Second-order perturbation theory made rigorous: a lower bound on the ¹S energy of Sb⁴¹⁺

In Sb⁴¹⁺, N = 10 electrons move around a fixed nucleus of charge Z = 51. In atomic units their nonrelativistic Hamiltonian is H = Σ h_i + Σ 1/r_ij, with h = −½∇² − Z/r and the second sum over the 45 pairs. We bound E, the lowest energy with total spin S = 0, orbital angular momentum L = 0 and even parity, in the continuum and not just in a basis set. H conserves those and the z components of S and L, so we fix them all. States and levels of H always mean those of this sector. Working is shown rounded, but the final bounds have been verified in interval arithmetic from the exact integrals. Bounds on E are rounded outwards, and the windows between them come from the printed numbers. Some other working uses unrounded values, so its last digits may not match, and a number printed as zero may only be small.

Shells and pairs
The levels of h are −Z²/2n², which is −1300.5 for the K shell (1s) and −325.125 for the L shell (2s and 2p). Call everything orthogonal to them external, or X. There h ≥ −Z²/18 = −144.5. The lowest occupation of the shells is K²L⁸, with a one-electron energy of −2Z² = −5202. Its only ¹S term comes from the configuration 1s² 2s² 2p⁶. Call it Φ. Here are the hydrogenic pair states ψ, with the mean number of pairs that Φ has in each. The last column is the squared norm of the part of ψ/r₁₂ in which both electrons are external.
pair | number | ⟨r₁₂⟩ | ⟨1/r₁₂⟩ | both external
1s² ¹S | 1 | 0.04289 | 31.88 | 498
1s2s ¹S | 1 | 0.1210 | 11.82 | 94.6
1s2s ³S | 3 | 0.1228 | 9.584 | 2.57
1s2p ¹P° | 3 | 0.1002 | 13.25 | 49.1
1s2p ³P° | 9 | 0.1055 | 11.51 | 11.4
2s² ¹S | 1 | 0.1660 | 7.670 | 22.0
2s2p ¹P° | 3 | 0.1319 | 9.762 | 33.4
2s2p ³P° | 9 | 0.1746 | 6.773 | 4.14
2p² ¹S | 1 | 0.1340 | 11.06 | 85.3
2p² ³P | 9 | 0.1415 | 8.367 | 9.38
2p² ¹D | 5 | 0.1385 | 9.443 | 33.4
The pairs 2s² ¹S and 2p² ¹S have the same symmetry. The element between them is 0.03701 for r₁₂.

The upper bound
Summed over the pairs, the repulsion is 31.88 + 11.82 + 3·9.584 + 3·13.25 + 9·11.51 + 7.670 + 3·9.762 + 9·6.773 + 11.06 + 9·8.367 + 5·9.443 = 447.3, so the hydrogenic state has the energy −4754.7. With Z − q in place of Z in its orbitals, it has −2(Z² − q²) + 8.771(Z − q). That is least at q = 2.19, and gives E ≤ −4764.3. Hydrogenic orbitals with the separate charges 50.6 for 1s, 48.7 for 2s and 47 for 2p, made orthogonal in order of n, give E ≤ −4769.0.

Floors under the other states
Bazley's inequality says that 1/r₁₂ ≥ Π(Π r₁₂ Π)⁻¹Π for any projector Π on pair states. For each pair we may choose Π according to where the other electrons are, since that commutes with everything that acts on the pair. Take Π to project on the KK, KL or LL pair states, whichever makes the number of K electrons 2. The resulting Hamiltonian conserves the occupation of the shells. With two K electrons, each pair within the K and L shells keeps a repulsion of 1/⟨r₁₂⟩. The exception is 2s² ¹S with 2p² ¹S, whose 2 × 2 matrix has to be inverted. That gives them 6.421 and 7.955, with −1.774 between them. All other pairs keep nothing.

In K²L⁷X, the K and L electrons must have spin 1/2. Of such terms, 1s² 2s² 2p⁵ ²P° keeps the least repulsion, 23.31 + 8.265 + 3·8.145 + (5/2)·9.984 + (15/2)·9.477 + 6.421 + (5/2)·7.582 + (15/2)·5.726 + (2/3)·7.955 + 6·7.065 + (10/3)·7.220 = 292.1. In the same way, each other occupation that occurs in the sector has a floor under its energy.
occupation | one-electron energy ≥ | lowest term | repulsion kept | floor
K²L⁷X | −5021.4 | 1s² 2s² 2p⁵ ²P° | 292.1 | −4729.2
K²L⁶X² | −4840.8 | 1s² 2s² 2p⁴ ³P | 231.7 | −4609.0
KL⁸X | −4046.0 | – | 0 | −4046.0
KL⁷X² | −3865.4 | – | 0 | −3865.4
L⁸X² | −2890.0 | – | 0 | −2890.0
Of the remaining occupations that symmetry doesn't rule out, K²L⁵X³ has the lowest floor, −4481.7.
Φ itself keeps a repulsion of 359.6, for an energy of −4842.4. So far, then, E ≥ −4842.5.

Treating Φ exactly
We needn't give up any repulsion in Φ. Let μ = ⟨Φ|H|Φ⟩ = −4754.7, and let R = (H − μ)Φ be the residual. Divide the states orthogonal to Φ into parts, such that H is at least the operator that equals μ + g_c on part c, and let w_c be the squared norm of R in that part. For a state aΦ + Σ χ_c, completing the square in each χ_c gives
⟨H − μ + x⟩ ≥ x|a|² + Σ [2 Re(a⟨χ_c|R⟩) + (x + g_c)|χ_c|²] ≥ [x − Σ w_c/(x + g_c)]|a|².
So E ≥ μ − x whenever every x + g_c is positive and x ≥ Σ w_c/(x + g_c). This is the Feshbach–Schur, or Löwdin, bound. Each gap g_c is a floor less μ.

Since Φ is an eigenstate of Σ h_i, R is just the part of (Σ 1/r_ij)Φ that is orthogonal to Φ. Its weight in K²L⁶X² is 22.0 + 3·33.4 + 9·4.14 + 85.3 + 9·9.38 + 5·33.4 = 496. Its weight in K²L⁷X can be estimated from the spherical mean Y(r) of the potential that an outer electron feels from the others. The external part of Y times its orbital has a squared norm of ⟨Y²⟩ less the part within K and L, which is 6962 − 6339 = 623 for 2s and 8277 − 7677 = 600 for 2p. That adds up to 4848 over the outer electrons, and with exchange and the other moves it is 4183. Its whole squared norm is the variance σ² = 5827, and the lowest gap is g = 25.4. Temple's inequality would give x = σ²/g = 229. Our inequality with a single part needs x(x + 25.4) = 5827, or x = 64.7. But not all of R lies at the lowest floor. With one part for each occupation, x = 55.3:
part | weight w | gap g | w/(x + g)
K²L⁷X | 4183 | 25.4 | 51.8
K²L⁶X² | 496 | 145.7 | 2.5
KL⁸X | 298 | 708.7 | 0.4
KL⁷X² | 352 | 889.3 | 0.4
L⁸X² | 498 | 1865 | 0.3

Step 1
We can divide a part further by the hydrogenic shell n of its external electrons, counting the continuum as n = ∞. Beyond shell n, each has h ≥ −Z²/2(n + 1)². At each step we try separating the next shell wherever we can, as far as n = 4 for one external electron and n = 3 for two.

Fixing the angular momentum l of a lone external electron fixes the parity of the others and limits their L, which can rule out their lowest term. In each part of K²L⁷X that isn't yet divided by l, we try separating l = 0, the only l with any weight that would raise the floor.

The Hamiltonian H′ behind the floors discards D = H − H′ ≥ 0, whose mean in Φ is Δ = 447.3 − 359.6 = 87.7. With P = |Φ⟩⟨Φ|, our bound amounts to dropping (1 − P)D(1 − P). If we drop (1 − τP)D(1 − τP) instead, R is multiplied by τ, and Φ loses (1 − τ)²Δ. Writing s = Σ w_c/(x + g_c), the condition becomes x ≥ (1 − τ)²Δ + τ²s, which at the best τ is x ≥ sΔ/(s + Δ).

Of the six divisions that we try, we list the best two.
try | x falls by
separate n = 3 in K²L⁷X | 9.9
separate l = 0 in K²L⁷X | 0.6
use the discarded repulsion | 16.7
So we use the discarded repulsion. Then x = 38.6, with s = 69.0.

Step 2
Of the six divisions that we try, we list the best three.
try | x falls by
separate n = 3 in K²L⁷X | 5.8
separate l = 0 in K²L⁷X | 0.4
separate n = 3 in K²L⁶X² | 0.2
So we separate n = 3 in K²L⁷X. Then x = 32.8, with:
part | weight w | gap g | w/(x + g)
K²L⁷X with n = 3 for X | 1585 | 25.4 | 27.2
K²L⁷X with n ≥ 4 for X | 2598 | 88.7 | 21.4

Step 3
The floors don't need any repulsion in Φ. So where Π would put a pair's electron back in the L shell to make K²L⁸, we can instead project on pairs with that electron in shell n = 3. The largest eigenvalue of r₁₂ is under 13.62/Z with a K partner and 16.81/Z with an L partner, so that shell's floor in K²L⁷X rises by 51(2/13.62 + 7/16.81) = 28.7. But Φ then keeps only its KK repulsion, so Δ grows to 424.0.

Of the seven divisions that we try, we list the best three.
try | x falls by
separate l = 0 in K²L⁷X with n = 3 for X | 0.2
separate n = 4 in K²L⁷X | 1.1
separate n = 3 in K²L⁶X² | 0.3
let the n = 3 electron of K²L⁷X feel the repulsion | −5.0
So we separate n = 4 in K²L⁷X. Then x = 31.7, with:
part | weight w | gap g | w/(x + g)
K²L⁷X with n = 4 for X | 430 | 88.7 | 3.6
K²L⁷X with n ≥ 5 for X | 2168 | 117.9 | 14.5

Step 4
Of the seven divisions that we try, we list the best three.
try | x falls by
separate l = 0 in K²L⁷X with n = 3 for X | 0.2
separate l = 0 in K²L⁷X with n ≥ 5 for X | 0.1
separate n = 3 in K²L⁶X² | 0.3
let the n = 3 electron of K²L⁷X feel the repulsion | −4.0
We keep a try only if it lowers x by at least 1.2%, before rounding. Here none does, so we stop.

The proof
Take x = 31.8. The lowest gap of any state is 25.4, so every x + g_c is positive, and Σ w_c/(x + g_c) = 1584.8/57.245 + 430.00/120.46 + 2168.2/149.73 + 496.11/177.47 + 297.65/740.49 + 352.23/921.11 + 498.31/1896.5 = 49.58. With Δ = 87.71, that makes sΔ/(s + Δ) = 31.67 ≤ x. So E ≥ μ − 31.8, with μ ≥ −4754.7.

Result
−4786.5 ≤ E ≤ −4769.0. The window of 17.5 is 3.9% of the hydrogenic state's repulsion, where Bazley's inequality alone left 73.5.